Density-matrix conditions for a C₈H₆ hydrocarbon with two squares in the Pariser–Parr–Pople model

The molecule is C₈H₆, with the SMILES C1=CC(C2=CC=C2)=C1. Its eight carbons, numbered in that order, have one π orbital each, and the nine bonds are 1–2–…–7, 1–8, 3–8 and 4–7. The Hamiltonian is H = −Σ tᵢⱼhᵢⱼ + U Σ nᵢ↑nᵢ↓ + Σ Vᵢⱼ(nᵢ − 1)(nⱼ − 1), where hᵢⱼ = Σσ (c†ᵢσ cⱼσ + h.c.) hops along a bond. The hopping tᵢⱼ is 2.2 eV on 3–4, and 2.4 eV on the other bonds, with U = 8 eV. The geometry is idealized as flat, with bonds of 1.4 Å, regular rings and radial bonds from the rings; 2–3–4–5 is trans. The last sum has each pair of atoms once. At r Å apart, Vᵢⱼ is the screened form U/(2√(1 + 0.6117r²)) rounded to 0.01 eV, which at the shortest distances gives 2.70 eV at 1.40 Å, 2.17 eV at 1.98 Å and 1.77 eV at 2.59 Å.

We bound E₀, the lowest energy of this finite lattice model with eight π electrons and any spin, by minimizing ⟨H⟩ under conditions that every two-electron density matrix obeys. The dual solutions are verified in interval arithmetic.

Bounds are rounded outwards (lower ones down, upper ones up). Gaps, gains and their percentages come from the printed numbers.

The Hückel levels are ±5.535, ±4.380, ±1.045 and 0 (twice) eV, so eight free electrons leave an open shell, with two in the two orbitals at 0 eV. The best determinant found, which breaks spin symmetry with |n↑ − n↓| up to 0.69, gives E₀ ≤ −13.279 eV and a Lanczos vector of spin 0 over 4900 determinants gives E₀ ≤ −14.214 eV, a correlation energy of 0.935 eV.

Averaged over spin rotations and the four permutations of the atoms that preserve H, the one- and two-electron density matrices have 334 distinct entries, which fix ⟨H⟩ and are tied by ⟨Σnᵢ⟩ = 8 and ⟨c†c(Σnᵢ − 8)⟩ = 0. Condition D asks for ⟨A†A⟩ ≥ 0 for every combination A of products cc, which gives blocks of 36 singlet and 28 triplet pairs. Alone, it lets all 28 electron pairs take the ground state of two electrons with the one-body terms divided by 7, after the products of charges are expanded. That energy is at least −3.8001 eV for a singlet and −3.7964 eV for a triplet, so E₀ ≥ 53.55 + 28×(−3.8001) = −52.8528 eV. This puts 4.66 electrons in one orbital.

Q does the same for c†c†, and G for c†c less a constant, with 64 charge and 64 spin operators. T1 and T2 ask for ⟨A†A + AA†⟩ ≥ 0 with A made of ccc or of c†cc, in which three-electron terms cancel; T2 has 512 spin-½ and 224 spin-3/2 operators. Symmetry splits the blocks further.

conditions | largest block | seconds | E₀ ≥ | gap/correlation energy
DQ | 14 | 0.3 | −17.514 | 353%
DG | 20 | 0.8 | −14.696 | 52%
DQG | 20 | 0.9 | −14.606 | 42%
DQG + T1 | 47 | 2.2 | −14.365 | 16%
DQG + T2 terms within a bond | 20 | 0.9 | −14.606 | 42%
DQG + T2 terms on any two atoms | 54 | 1.6 | −14.497 | 30%
DQG + T1 + T2 | 144 | 15 | −14.311 | 10%

The optima found violate the missing conditions by these lowest eigenvalues, for A with a unit vector of coefficients over distinct products of spin orbitals.

optimum | Q (singlet, triplet) | G (charge, spin) | T1 (spin ½, 3/2) | T2 (spin ½, 3/2)
D | −3.0, −3.0 | −12, −14 | −3.0, −3.0 | −14, −14
DQ | imposed | −1.0, −0.18 | −0.46, −0.13 | −1.0, −0.52
DG | −0.064, −0.0028 | imposed | −0.074, −0.024 | −0.088, −0.028
DQG | imposed | imposed | −0.019, −0.026 | −0.026, −0.029
DQG + T1 | imposed | imposed | imposed | −0.018, −0.017

A most violated T2 operator at the DQG optimum has 0%, 76% and 24% of its weight on one, two and three atoms. Of the 0.295 eV that T1 and T2 gain together, T1 alone brings 82% and T2 within bonds 0%. Taking one block out of DQG lowers its unrounded bound (in eV) by 2.720 for G's charge block, 0.458 for G's spin block, 0.088 for D's singlets and 0.088 for Q's singlets, and by under 0.001 for D's triplets or Q's triplets. Some of the uncertified optimal moments compare with the symmetry-averaged trial state's as follows.

moment | DQ | DQG | all five | trial state
⟨n₁↑n₁↓⟩ | 0.082 | 0.128 | 0.130 | 0.136
⟨n₂↑n₂↓⟩ | 0.083 | 0.104 | 0.110 | 0.113
⟨n₃↑n₃↓⟩ | 0.100 | 0.142 | 0.150 | 0.154
⟨h₁₂⟩ | 0.797 | 1.032 | 1.028 | 1.037
⟨h₂₃⟩ | 0.919 | 0.766 | 0.764 | 0.761
⟨h₃₄⟩ | 0.786 | 1.165 | 1.161 | 1.162
⟨S₁·S₂⟩ | −0.207 | −0.262 | −0.293 | −0.300
⟨S₂·S₃⟩ | −0.273 | −0.168 | −0.191 | −0.194
⟨S₃·S₄⟩ | −0.264 | −0.294 | −0.285 | −0.280
natural occupation 3 | 1.354 | 1.683 | 1.644 | 1.642
natural occupation 4 | 1.003 | 1.016 | 1.002 | 1.002
natural occupation 5 | 0.997 | 0.984 | 0.997 | 0.998
natural occupation 6 | 0.646 | 0.317 | 0.356 | 0.358

As the electron number N varies, the first three rungs give these lower bounds.

N | best determinant | trial spin | E₀ ≤ | DQ | DG | DQG | last gap/correlation energy
6 | −14.125 | 0 | −15.447 | −17.437 | −15.976 | −15.848 | 30%
7 | −14.829 | 1/2 | −15.638 | −18.835 | −16.633 | −16.478 | 104%
8 | −13.279 | 0 | −14.214 | −17.514 | −14.696 | −14.606 | 42%
9 | −6.829 | 1/2 | −7.638 | −10.835 | −9.281 | −8.478 | 104%
10 | 1.875 | 0 | 0.553 | −1.437 | −0.921 | 0.152 | 30%